Casimir bounds for a Heisenberg magnet on a graph of twelve sites and 16 bonds

Site i has spin sᵢ and spin vector Sᵢ (ħ = 1). Enclose the lowest eigenvalue E₀ of
  (a) H = 2S₁·S₂ + S₂·S₃ + S₂·S₄ + 2S₃·S₅ + 3S₄·S₅ + 3S₄·S₆ + 3S₄·S₇ + S₅·S₈ + 2S₆·S₉ + 2S₇·S₈ + S₇·S₉ + 3S₇·S₁₀ + S₈·S₁₁ + S₉·S₁₂ + 3S₁₀·S₁₁ + S₁₀·S₁₂, with all spins 1
  (b) H = 3S₁·S₂ + 3S₂·S₃ + 2S₂·S₄ + 3S₃·S₅ + 2S₄·S₅ + S₄·S₆ + S₄·S₇ + 2S₅·S₈ + 2S₆·S₉ + 2S₇·S₈ + S₇·S₉ + 3S₇·S₁₀ + 3S₈·S₁₁ + 2S₉·S₁₂ + 3S₁₀·S₁₁ + 2S₁₀·S₁₂, with all spins 1/2
  (c) H = S₁·S₂ + S₂·S₃ + S₂·S₄ + S₃·S₅ + S₄·S₅ + S₄·S₆ + S₄·S₇ + S₅·S₈ + S₆·S₉ + S₇·S₈ + S₇·S₉ + S₇·S₁₀ + S₈·S₁₁ + S₉·S₁₂ + S₁₀·S₁₁ + S₁₀·S₁₂, with all spins 3/2

Bounds are rounded outwards (lower ones down, upper ones up). Percentages come from the rounded numbers as printed.

(a) Giving each term its own lowest eigenvalue, E₀ ≥ −60. Larger blocks can do better, and the addition of angular momenta solves some of them.

If the spins of two groups of sites add up to p ≥ q, the scalar product of their spin vectors is at least −q(p + 1). Allowing stars (a site with some of its neighbours), write H as the sum of the left sides in
  2S₁·S₂ ≥ −2·1·2 = −4
  S₁₀·S₁₁ ≥ −1·2 = −2
  S₃·(S₂ + S₅) ≥ −1·3 = −3
  S₄·(S₅ + S₆ + S₇) ≥ −1·4 = −4
  S₄·(S₂ + S₅ + S₆ + S₇) ≥ −1·5 = −5
  S₅·(S₃ + S₄ + S₈) ≥ −4
  S₆·(S₄ + S₉) ≥ −3
  S₇·(S₈ + S₁₀) ≥ −3
  S₇·(S₄ + S₈ + S₉ + S₁₀) ≥ −5
  S₉·(S₆ + S₁₂) ≥ −3
  S₁₀·(S₇ + S₁₁ + S₁₂) ≥ −4
  S₁₁·(S₈ + S₁₀) ≥ −3
The shared terms add up: 1 + 1 + 1 = 3 for S₁₀·S₁₁, S₄·S₅, S₄·S₆, S₄·S₇, S₇·S₁₀; 1 + 1 = 2 for S₃·S₅, S₆·S₉, S₇·S₈. So E₀ ≥ −43. Allowing bipartite blocks (two groups with every bond between them) gains nothing.

For an upper bound, take the state with
  S₁ + S₃ (spin 2) and S₂ coupled to spin 1 down, with scalar product −3 and ⟨S₁ᶻ⟩ = ⟨S₃ᶻ⟩ = −3/4, ⟨S₂ᶻ⟩ = 1/2
  S₁₁ and S₈ + S₁₀ (spin 2) coupled to spin 1 down, with scalar product −3 and ⟨S₈ᶻ⟩ = ⟨S₁₀ᶻ⟩ = −3/4, ⟨S₁₁ᶻ⟩ = 1/2
  S₅ + S₆ + S₇ (spin 3) and S₄ coupled to spin 2 up, with scalar product −4 and ⟨S₄ᶻ⟩ = −2/3, ⟨S₅ᶻ⟩ = ⟨S₆ᶻ⟩ = ⟨S₇ᶻ⟩ = 8/9
  S₁₂ᶻ = 1, S₉ᶻ = −1
In a group of sites at its largest spin p, Sᵢ acts as sᵢ/p times the group's spin, and an inner bond gives sᵢsⱼ. The moments follow from a rule: if spins p and q are coupled to total spin S with Sᶻ = S, the first has the mean z component [S(S+1) + p(p+1) − q(q+1)]/(2S + 2). A bond between separate factors of the state gives ⟨Sᵢᶻ⟩⟨Sⱼᶻ⟩. This gives ⟨H⟩ = 2·(−3/2) − 3/2 + (1/2)·(−2/3) + 2·(−3/4)·(8/9) + 3·(−4/3) + 3·(−4/3) + 3·(−4/3) + (8/9)·(−3/4) + 2·(8/9)·(−1) + 2·(8/9)·(−3/4) + (8/9)·(−1) + 3·(8/9)·(−3/4) − 3/2 − 1 + 3·(−3/2) − 3/4 = −391/12 ≤ −32.5833.

Hence −43 ≤ E₀ ≤ −32.5833, a gap of 32% of the trial energy's depth below the spectrum's mean (at 0).

(b) Term by term, E₀ ≥ −105/4.

Allowing stars, write H as the sum of the left sides in
  S₁·S₂ ≥ −(1/2)·(3/2) = −3/4
  S₈·S₁₁ ≥ −3/4
  S₉·S₁₂ ≥ −3/4
  2S₂·(S₁ + S₃ + S₄) ≥ −2·(1/2)·(5/2) = −5/2
  S₃·(S₂ + S₅) ≥ −(1/2)·2 = −1
  2S₅·(S₃ + S₄ + S₈) ≥ −5/2
  S₆·(S₄ + S₉) ≥ −1
  S₇·(S₄ + S₈ + S₉ + S₁₀) ≥ −(1/2)·3 = −3/2
  S₈·(S₇ + S₁₁) ≥ −1
  S₉·(S₆ + S₁₂) ≥ −1
  2S₁₀·(S₇ + S₁₁ + S₁₂) ≥ −5/2
  S₁₁·(S₈ + S₁₀) ≥ −1
Here 1 + 2 = 3 for S₁·S₂, S₃·S₅, S₇·S₁₀; 1 + 1 + 1 = 3 for S₈·S₁₁; 1 + 1 = 2 for S₉·S₁₂, S₆·S₉, S₇·S₈; 2 + 1 = 3 for S₂·S₃, S₁₀·S₁₁. So E₀ ≥ −65/4 = −16.25. Allowing bipartite blocks gains nothing.

For an upper bound, take the state with
  S₁ + S₃ + S₄ (spin 3/2) and S₂ + S₅ (spin 1) coupled to spin 1/2 up, with scalar product −5/2 and ⟨S₁ᶻ⟩ = ⟨S₃ᶻ⟩ = ⟨S₄ᶻ⟩ = 5/18, ⟨S₂ᶻ⟩ = ⟨S₅ᶻ⟩ = −1/6
  S₆ + S₁₂ (spin 1) and S₉ coupled to spin 1/2 down, with scalar product −1 and ⟨S₆ᶻ⟩ = ⟨S₁₂ᶻ⟩ = −1/3, ⟨S₉ᶻ⟩ = 1/6
  S₇ + S₁₁ (spin 1) and S₈ + S₁₀ (spin 1) coupled to spin 0, with scalar product −2
This gives ⟨H⟩ = 3·(−5/12) + 3·(−5/12) + 2·(−5/12) + 3·(−5/12) + 2·(−5/12) + (5/18)·(−1/3) + 2·(−1/2) + 2·(−1/2) + 3·(−1/2) + 3·(−1/2) + 2·(−1/2) + 3·(−1/2) = −1405/108 ≤ −13.0092.

Hence −16.25 ≤ E₀ ≤ −13.0092, a gap of 25% of the trial energy's depth below the spectrum's mean (at 0). Numerically (uncertified) E₀ ≈ −14.3923, so the lower bound has 57% of the slack.

(c) Term by term, E₀ ≥ −60.

Allowing stars, write H as the sum of the left sides in
  S₁·S₂ ≥ −(3/2)·(5/2) = −15/4
  S₃·(S₂ + S₅) ≥ −(3/2)·4 = −6
  S₄·(S₂ + S₅ + S₆ + S₇) ≥ −(3/2)·7 = −21/2
  S₈·(S₅ + S₇ + S₁₁) ≥ −(3/2)·(11/2) = −33/4
  S₉·(S₆ + S₇ + S₁₂) ≥ −33/4
  S₁₀·(S₇ + S₁₁ + S₁₂) ≥ −33/4
So E₀ ≥ −45. Allowing bipartite blocks gains nothing.

For an upper bound, take the state with
  S₁ + S₃ + S₄ (spin 9/2) and S₂ coupled to spin 3 up, with scalar product −33/4 and ⟨S₁ᶻ⟩ = ⟨S₃ᶻ⟩ = ⟨S₄ᶻ⟩ = 11/8, ⟨S₂ᶻ⟩ = −9/8
  S₁₀ᶻ = S₈ᶻ = S₉ᶻ = 3/2, S₁₁ᶻ = S₁₂ᶻ = S₅ᶻ = S₆ᶻ = S₇ᶻ = −3/2
This gives ⟨H⟩ = −11/4 − 11/4 − 11/4 + (11/8)·(−3/2) + (11/8)·(−3/2) + (11/8)·(−3/2) + (11/8)·(−3/2) + (−3/2)·(3/2) + (−3/2)·(3/2) + (−3/2)·(3/2) + (−3/2)·(3/2) + (−3/2)·(3/2) + (3/2)·(−3/2) + (3/2)·(−3/2) + (3/2)·(−3/2) + (3/2)·(−3/2) = −147/4 = −36.75.

Hence −45 ≤ E₀ ≤ −36.75, a gap of 22% of the trial energy's depth below the spectrum's mean (at 0).